When does the well e^(−r) + 4r²e^(−3r) first bind in the s wave? Pointwise and averaged bounds

Take H = −∇² − g v(r) (ħ = 1, mass ½) in the continuum in three dimensions, with v(r) = e^(−r) + 4r²e^(−3r). Bound states with ℓ = 0 appear at g = g₁, g₂, …. Write the radial function at zero energy as f/r, and bound g₁ by iterating from f₀ = 1 − e^(−r). Compare the start 1 − e^(−3r), and the case of v multiplied by e^(−r).

Bounds are rounded outwards (lower ones down, upper ones up), and Temple's parameter ρ is rounded down. Errors and gaps come from the printed numbers.

Let h = Gf be the bounded solution of −h″ = v f with h(0) = 0. G has a positive kernel and eigenvalues 1/gⱼ, so g₁ lies between the extremes of f/Gf for any positive f (Collatz–Wielandt). Put fₙ₊₁ = Gfₙ.

v f₀ = e^(−r) − e^(−2r) + 4r²e^(−3r) − 4r²e^(−4r)
f₁ = 823/864 − e^(−r) + e^(−2r)/4 − (8/27 + 16r/27 + 4r²/9)e^(−3r) + (3/32 + r/4 + r²/4)e^(−4r)
f₀/f₁ has its minimum 1/(823/864) = 864/823 ≈ 1.0498 at r = ∞, and has its maximum, from the slopes, 1/(145/216) = 216/145 ≈ 1.4897 at r = 0. Then f₂ and f₃ are found in the same way, but not written out.

G is symmetric, so aᵢ₊ⱼ = ∫₀^∞ v fᵢ fⱼ dr depends only on i + j, and each aₖ/aₖ₊₁ is a Rayleigh quotient above g₁.
a₀ = 1 − 1 + 1/3 + 8/27 − 1/4 + 8/125 = 5989/13500 ≈ 0.4436296
a₁ ≈ 0.4026774, a₀/a₁ ≈ 1.101700
a₂ ≈ 0.3665223, a₁/a₂ ≈ 1.098644
a₃ ≈ 0.3337565, a₂/a₃ ≈ 1.098173
a₄ ≈ 0.3039420, a₃/a₄ ≈ 1.098093

Temple's inequality needs a number ρ ≤ g₂. Here Tr G = ∫ r v dr = 35/27 ≈ 1.2963, so g₁ ≤ a₁/a₂ ≤ 1.099 gives g₂ ≥ 1/(35/27 − 1/1.099) ≥ 2.58. With ρ = 2.58, g₁ ≥ (ρaₖ₊₁ − aₖ)/(ρaₖ₊₂ − aₖ₊₁) if the numerator is positive, and k = 0 gives about 0.595278/0.542950. The row for fₙ gives the extremes of fₙ₋₁/fₙ, and then Temple's lower and Rayleigh's upper bound from the unrounded moments up to a₂ₙ, each pair with its relative gap.

iterate | least ratio | greatest | gap/g₁ | Temple | Rayleigh | gap/g₁
f₁ | 1.049 | 1.49 | 40% | 1.0963 | 1.09865 | 0.21%
f₂ | 1.085 | 1.128 | 3.9% | 1.098033 | 1.098093 | 0.0055%
f₃ | 1.0955 | 1.1022 | 0.61% | 1.0980742 | 1.09807610 | 0.00017%

A validated node count gives 1.098075541 < g₁ < 1.098075543, and g₂ ≈ 6.080. Measured from the middle of that interval, the last step divided the least ratio's error by 5.1 and Rayleigh's by 31. Knowing g₂ ≥ 6.08 would raise Temple's bound at f₂ to 1.09807507, and cut its error from 0.0039% to 0.000043%.

Starting instead from f₀ = 1 − e^(−3r):
v f₀ = e^(−r) + 4r²e^(−3r) − e^(−4r) − 4r²e^(−6r)
f₁ = 175/144 − e^(−r) − (8/27 + 16r/27 + 4r²/9)e^(−3r) + e^(−4r)/16 + (1/54 + 2r/27 + r²/9)e^(−6r)
f₀/f₁ has its minimum 1/(175/144) = 144/175 ≈ 0.82286 at r = ∞, and has its maximum, from the slopes, 3/(109/108) = 324/109 ≈ 2.9725 at r = 0. Then f₂ is found in the same way, but not written out.
a₀ = 1 + 8/27 − 1/2 − 2/27 + 1/7 + 8/729 = 8941/10206 ≈ 0.8760533
a₁ ≈ 0.7436502, a₀/a₁ ≈ 1.178045
a₂ ≈ 0.6694348, a₁/a₂ ≈ 1.110863
So a₁/a₂ gives g₁ ≤ 1.111, an error of 1.2% instead of 0.052%, and f₁/f₂ lies between 1.037 and 1.24, a gap of 18% instead of 3.9%.

For v multiplied by e^(−r), from f₀ = 1 − e^(−r):
v f₀ = e^(−2r) − e^(−3r) + 4r²e^(−4r) − 4r²e^(−5r)
f₁ = 34963/180000 − e^(−2r)/4 + e^(−3r)/9 − (3/32 + r/4 + r²/4)e^(−4r) + (24/625 + 16r/125 + 4r²/25)e^(−5r)
f₀/f₁ has an interior minimum just above 3.9 at r ≈ 0.58, and has its maximum 1/(34963/180000) = 180000/34963 ≈ 5.1483 at r = ∞. Then f₂ is found in the same way, but not written out.
a₀ = 1/2 − 2/3 + 1/4 + 1/8 − 16/125 + 1/27 = 3169/27000 ≈ 0.1173704
a₁ ≈ 0.0285961162, a₀/a₁ ≈ 4.104416
a₂ ≈ 0.00698871232, a₁/a₂ ≈ 4.091758
a₃ ≈ 0.00170863567, a₂/a₃ ≈ 4.090230
a₄ ≈ 0.000417758720, a₃/a₄ ≈ 4.090006
Tr G = 11/32 = 0.34375 and g₁ ≤ a₁/a₂ ≤ 4.092 allow ρ = 10. Temple's quotient at f₂ is about 0.010097644/0.0024689515, so the moments give 4.08985 ≤ g₁ ≤ 4.090007, while f₁/f₂ lies between 4.054 and 4.162. These gaps are 0.0038% and 2.6% of the node count's g₁ ≈ 4.090.